Onsager's lower bound for Pm²³⁺

Pm²³⁺ (strontium-like promethium) has 38 electrons and a fixed nucleus, with H = Σᵢ(−½∇ᵢ² − 61/rᵢ) + W (continuum, nonrelativistic, atomic units), where W sums 1/rᵢⱼ over 703 pairs. Bound its lowest energy E by replacing W with a one-electron potential.

Bounds are rounded outwards (lower ones down, upper ones up). Gaps and percentages come from the printed numbers.

The Hartree–Fock determinant [Kr] 4d² ³F gives E ≤ −9424. Its repulsion, 2505, is a spherical Hartree energy of 2699 less X = 194 for exchange and self-interaction. Dropping W leaves hydrogenic shells with 2, 8, 18 and 10 electrons, so E ≥ −61²(2/2 + 8/8 + 18/18 + 10/32) ≥ −12326.

Smear each electron into a unit cloud ∝ exp(−|x − xᵢ|²/s²). By Newton's theorem two clouds repel by at most 1/rᵢⱼ, and the 38 clouds minus any screening charge σ have positive Coulomb energy, a square that we drop. If σ is a sum of Gaussians with charges q and radii a,

W ≥ Σᵢu(rᵢ) − D,  u(r) = Σq erf(r/√(a² + s²))/r − 1/(√(2π)s),  D = ΣΣqq′/√(π(a² + a′²)).

The electrons are now independent, so E is at least the sum of the 38 lowest levels of −½∇² − 61/r + u, less D. One Gaussian, with q = 32.8, a = 0.18 and s = 0.059, makes u = 32.8 erf(r/√0.035881)/r − 1/(0.059√(2π)) and D = 32.8²/(0.18√(2π)) ≤ 2384.44. Sturm counts bound the levels from below, per electron: 1s² −1673.32, 2s² −294.85, 2p⁶ −289.98, 3s² −85.96, 3p⁶ −80.82, 3d¹⁰ −68.78, 4s² −43.75, 4p⁶ −41.67, 4d² −37.42, so E ≥ −7433.22 − 2384.44 ≥ −9818.

Mean radii run from 0.025 to 0.58, so let each electron take, at each r, the allowed s that makes u largest. Each row refits the parameters (the first four rows start from the later ones), and its gap is measured from −9424.

Gaussians in σ | total charge | allowed widths | E ≥ | gap | gap/X | seconds
1 | 32.8 | 0.059 | −9818 | 394 | 2.03 | 0.4
4 | 38.1 | 0.051 | −9742 | 318 | 1.64 | 0.4
4 | 38 | 0.032, 0.089 | −9655 | 231 | 1.19 | 0.4
4 | 38.05 | 0.028, 0.064, 0.15 | −9632 | 208 | 1.07 | 0.6
1 | 31.2 | all | −9737 | 313 | 1.61 | 0.3
2 | 35.8 | all | −9620 | 196 | 1.01 | 0.4
3 | 37.5 | all | −9608 | 184 | 0.948 | 1
4 | 38 | all | −9606 | 182 | 0.938 | 1

Of the first row's gap, more Gaussians alone remove 19%, free widths alone 21%, and both 54%.

With the single width 0.051, (q, a) = (1.1, 0.052), (6.2, 0.077), (17.4, 0.19), (13.4, 0.47) gives D ≤ 2533.78 and, per electron, the lower bounds 1s² −1647.50, 2s² −285.65, 2p⁶ −277.18, 3s² −84.08, 3p⁶ −78.98, 3d¹⁰ −67.66, 4s² −38.54, 4p⁶ −36.43, 4d² −32.25, so E ≥ −7208.18 − 2533.78 ≥ −9742.

The last row's (q, a) = (1.7, 0.024), (6, 0.069), (17, 0.19), (13.3, 0.48) gives D ≤ 2640.20 (the unrounded sum of self-energies near 48.0, 208, 607, 147 and cross terms near 158, 170, 53.1, 569, 186, 494). At a few radii, with one term for each Gaussian and the smeared electron's self-energy last, adding the terms as rounded:

r | best s | u(r) | screened charge 61 − ru
0.01 | 0.016 | 64 + 95 + 101 + 31 − 25 = 266 | 58.3
0.02 | 0.018 | 56 + 93 + 100 + 31 − 22 = 258 | 55.8
0.05 | 0.027 | 32.3 + 79.2 + 97.7 + 31.1 − 14.8 = 225.5 | 49.7
0.1 | 0.043 | 16.9 + 55.1 + 90.5 + 30.7 − 9.3 = 183.9 | 42.6
0.2 | 0.071 | 8.5 + 29.9 + 71.1 + 29.3 − 5.6 = 133.2 | 34.4
0.5 | 0.18 | 3.40 + 12.00 + 33.77 + 22.14 − 2.22 = 69.09 | 26.5
1 | 0.40 | 1.70 + 6.00 + 16.98 + 12.99 − 1.00 = 36.67 | 24.3

Its lowest levels, beside those of the bare nucleus:

subshell | electrons | −61²/2n² | level ≥ | running sum
1s | 2 | −1861 | −1608.81 | −3217.62
2s | 2 | −465 | −278.50 | −3774.62
2p | 6 | −465 | −266.76 | −5375.18
3s | 2 | −207 | −81.27 | −5537.72
3p | 6 | −207 | −75.98 | −5993.60
3d | 10 | −207 | −65.97 | −6653.30
4s | 2 | −116 | −33.77 | −6720.84
4p | 6 | −116 | −31.59 | −6910.38
4d | 2 | −116 | −27.64 | −6965.66

So E ≥ −6965.66 − 2640.20 ≥ −9606, and the gap of 182 is 1.9% of the upper bound's size and 7.3% of the repulsion. Deleting each Gaussian in turn, without refitting, costs 43, 240, 684 and 150.

Evaluating each step in the determinant splits the gap (uncertified):

source | first row | last row
smearing | 184 | 79
square: clouds about their spherical mean | 133 | 100
square: that mean minus σ | 66 | 1
the rest: orbital relaxation, mesh and rounding | 11 | 2

The hole energy, u minus the potential of σ, stands in for exchange. Per electron:

orbital | ⟨r⟩ | s there | exchange | hole energy | ratio
1s | 0.025 | 0.020 | −21.2 | −32.4 | 1.5
2s | 0.11 | 0.046 | −8.47 | −14.8 | 1.7
2p | 0.090 | 0.040 | −8.39 | −16.5 | 2.0
3s | 0.27 | 0.092 | −4.06 | −7.32 | 1.8
3p | 0.26 | 0.089 | −3.91 | −7.68 | 2.0
3d | 0.23 | 0.080 | −3.66 | −8.04 | 2.2
4s | 0.57 | 0.20 | −1.75 | −3.47 | 2.0
4p | 0.58 | 0.21 | −1.54 | −3.49 | 2.3
4d | 0.58 | 0.21 | −1.50 | −3.43 | 2.3

Summed over the determinant's electrons, hole energies overshoot exchange by 22, 61, 73 and 19 in shells n = 1, 2, 3 and 4. The gap is 6.8 times the 4d orbital's binding energy, 26.8, far too coarse for ionization energies.